A sum of squares for free fermions on an infinite stub chain

The c are fermion operators, and n = c†c. The number of particles is free. H is the sum of h over all shifts of the site numbers by multiples of 3. Enclose the ground-state energy per cell, e₀, for
  (a) h = −2n₁ − n₂ − (c†₁c₂ + 2c†₁c₃ + c†₃c₄ + h.c.)
  (b) h = −2n₁ − 2n₂ − 2n₃ − (c†₁c₂ + 2c†₁c₃ + 3c†₃c₄ + h.c.)

Bounds are rounded outwards (lower ones down, upper ones up). Percentages come from the rounded numbers as printed.

(a) The aim is to write the energy as a constant plus squares A†A, whose means cannot be negative. H is unchanged by complex conjugation and shifts. Average the ground state over the group that these generate, and write ≃ between operators that then have equal means. Then h ≃ −2n₁ − n₂ − 2c†₁c₂ − 4c†₁c₃ − 2c†₃c₄. Take
  A₁ = 3c₃ − 5c₄ + 3c₅ + 6c₆
    A₁†A₁ = 9n₃ + 25n₄ + 9n₅ + 36n₆ − (15c†₃c₄ − 9c†₃c₅ − 18c†₃c₆ + 15c†₄c₅ + 30c†₄c₆ − 18c†₅c₆ + h.c.) ≃ 25n₁ + 9n₂ + 45n₃ − 30c†₁c₂ − 60c†₁c₃ + 36c†₂c₃ − 30c†₃c₄ + 18c†₃c₅ + 36c†₃c₆
  A₂ = 3c†₃ + 11c†₄ + 3c†₅ + 6c†₆
    A₂†A₂ = 175 − 9n₃ − 121n₄ − 9n₅ − 36n₆ − (33c†₃c₄ + 9c†₃c₅ + 18c†₃c₆ + 33c†₄c₅ + 66c†₄c₆ + 18c†₅c₆ + h.c.) ≃ 175 − 121n₁ − 9n₂ − 45n₃ − 66c†₁c₂ − 132c†₁c₃ − 36c†₂c₃ − 66c†₃c₄ − 18c†₃c₅ − 36c†₃c₆
  A₃ = c†₂
    A₃†A₃ = 1 − n₂
Let W = A₁†A₁ + A₂†A₂ + 48A₃†A₃, and compare it with the energy term by term:
operator | coefficient in W | in 48h
c†₁c₂ | −30 − 66 = −96 | −96
c†₁c₃ | −60 − 132 = −192 | −192
c†₃c₄ | −30 − 66 = −96 | −96
n₁ | 25 − 121 = −96 | −96
n₂ | 9 − 9 + 48·(−1) = −48 | −48
n₃ | 45 − 45 = 0 | 0
c†₃c₅ | 18 − 18 = 0 | 0
c†₃c₆ | 36 − 36 = 0 | 0
c†₂c₃ | 36 − 36 = 0 | 0
1 | 175 + 48 = 223 | 0
So 48h ≃ W − 223. As ⟨W⟩ ≥ 0, e₀ ≥ −223/48 ≥ −4.6459.

For an upper bound, take the state (unnormalized; a ket lists its sites' occupations, and its own creation operators stand in the order of those sites), repeated every three sites:
  3|110⟩ − |101⟩ − 2|011⟩ on sites 1, 2 and 3, with ⟨c†₁c₂⟩ = 1/7, ⟨c†₁c₃⟩ = 3/7, ⟨n₁⟩ = 5/7, ⟨n₂⟩ = 13/14
The blocks are created one after another. Between two of them, hopping has mean 0, and densities are independent. This gives −2·(1/7) − 4·(3/7) = −2 from the hopping and −2·(5/7) − 13/14 = −33/14 from the site terms. So ⟨h⟩ = −61/14 ≤ −4.3571.

Hence −4.6459 ≤ e₀ ≤ −4.3571, a gap of 14% of the energy that the trial state gains by hopping (2). A ring of 12 sites gives −4.486 (uncertified).

(b) Average as before. Then h ≃ −2n₁ − 2n₂ − 2n₃ − 2c†₁c₂ − 4c†₁c₃ − 6c†₃c₄. Take
  A₁ = 3c₁ − 6c₃ + 7c₄ − 2c₅ − 4c₆
    A₁†A₁ = 9n₁ + 36n₃ + 49n₄ + 4n₅ + 16n₆ − (18c†₁c₃ − 21c†₁c₄ + 6c†₁c₅ + 12c†₁c₆ + 42c†₃c₄ − 12c†₃c₅ − 24c†₃c₆ + 14c†₄c₅ + 28c†₄c₆ − 8c†₅c₆ + h.c.) ≃ 58n₁ + 4n₂ + 52n₃ − 28c†₁c₂ − 92c†₁c₃ + 42c†₁c₄ − 12c†₁c₅ − 24c†₁c₆ + 16c†₂c₃ − 84c†₃c₄ + 24c†₃c₅ + 48c†₃c₆
  A₂ = 2c†₁ + 5c†₃ + 4c†₄
    A₂†A₂ = 45 − 4n₁ − 25n₃ − 16n₄ − (10c†₁c₃ + 8c†₁c₄ + 20c†₃c₄ + h.c.) ≃ 45 − 20n₁ − 25n₃ − 20c†₁c₃ − 16c†₁c₄ − 40c†₃c₄
  A₃ = c†₁ − 2c†₃ − 3c†₄ − c†₅ − 2c†₆
    A₃†A₃ = 19 − n₁ − 4n₃ − 9n₄ − n₅ − 4n₆ + (2c†₁c₃ + 3c†₁c₄ + c†₁c₅ + 2c†₁c₆ − 6c†₃c₄ − 2c†₃c₅ − 4c†₃c₆ − 3c†₄c₅ − 6c†₄c₆ − 2c†₅c₆ + h.c.) ≃ 19 − 10n₁ − n₂ − 8n₃ − 6c†₁c₂ − 8c†₁c₃ + 6c†₁c₄ + 2c†₁c₅ + 4c†₁c₆ − 4c†₂c₃ − 12c†₃c₄ − 4c†₃c₅ − 8c†₃c₆
  A₄ = c†₁ + 2c†₂
    A₄†A₄ = 5 − n₁ − 4n₂ − (2c†₁c₂ + h.c.) ≃ 5 − n₁ − 4n₂ − 4c†₁c₂
Let W = A₁†A₁ + 5A₂†A₂ + 6A₃†A₃ + 14A₄†A₄:
operator | in W | in 60h
c†₁c₂ | −28 + 6·(−6) + 14·(−4) = −120 | −120
c†₁c₃ | −92 + 5·(−20) + 6·(−8) = −240 | −240
c†₃c₄ | −84 + 5·(−40) + 6·(−12) = −356 | −360
n₁ | 58 + 5·(−20) + 6·(−10) + 14·(−1) = −116 | −120
n₂ | 4 + 6·(−1) + 14·(−4) = −58 | −120
n₃ | 52 + 5·(−25) + 6·(−8) = −121 | −120
c†₁c₄ | 42 + 5·(−16) + 6·6 = −2 | 0
c†₁c₅ | −12 + 6·2 = 0 | 0
c†₁c₆ | −24 + 6·4 = 0 | 0
c†₃c₅ | 24 + 6·(−4) = 0 | 0
c†₃c₆ | 48 + 6·(−8) = 0 | 0
c†₂c₃ | 16 + 6·(−4) = −8 | 0
1 | 5·45 + 6·19 + 14·5 = 409 | 0
So 60h ≃ W − 409 − 4n₁ − 62n₂ + n₃ + 2c†₁c₄ + 8c†₂c₃ − 4c†₃c₄. As ⟨W⟩ ≥ 0 and products of n's have means in [0, 1] and the other terms in [−½, ½], e₀ ≥ (−409 − 4 − 62 − 1 − 4 − 2)/60 = −241/30 ≥ −8.0334.

For an upper bound, take the state, repeated every three sites:
  |110⟩ + 3|101⟩ + 3|011⟩ on sites 3, 4 and 5, with ⟨c†₄c₅⟩ = 3/19, ⟨c†₃c₄⟩ = 9/19, ⟨n₄⟩ = ⟨n₃⟩ = 10/19, ⟨n₅⟩ = 18/19
This gives −2·(3/19) − 6·(9/19) = −60/19 from the hopping and −4·(10/19) − 2·(18/19) = −4 from the site terms. So ⟨h⟩ = −136/19 ≤ −7.1578.

Hence −8.0334 ≤ e₀ ≤ −7.1578, a gap of 28% of the energy that the trial state gains by hopping (3.158). A ring of 12 sites gives −7.646.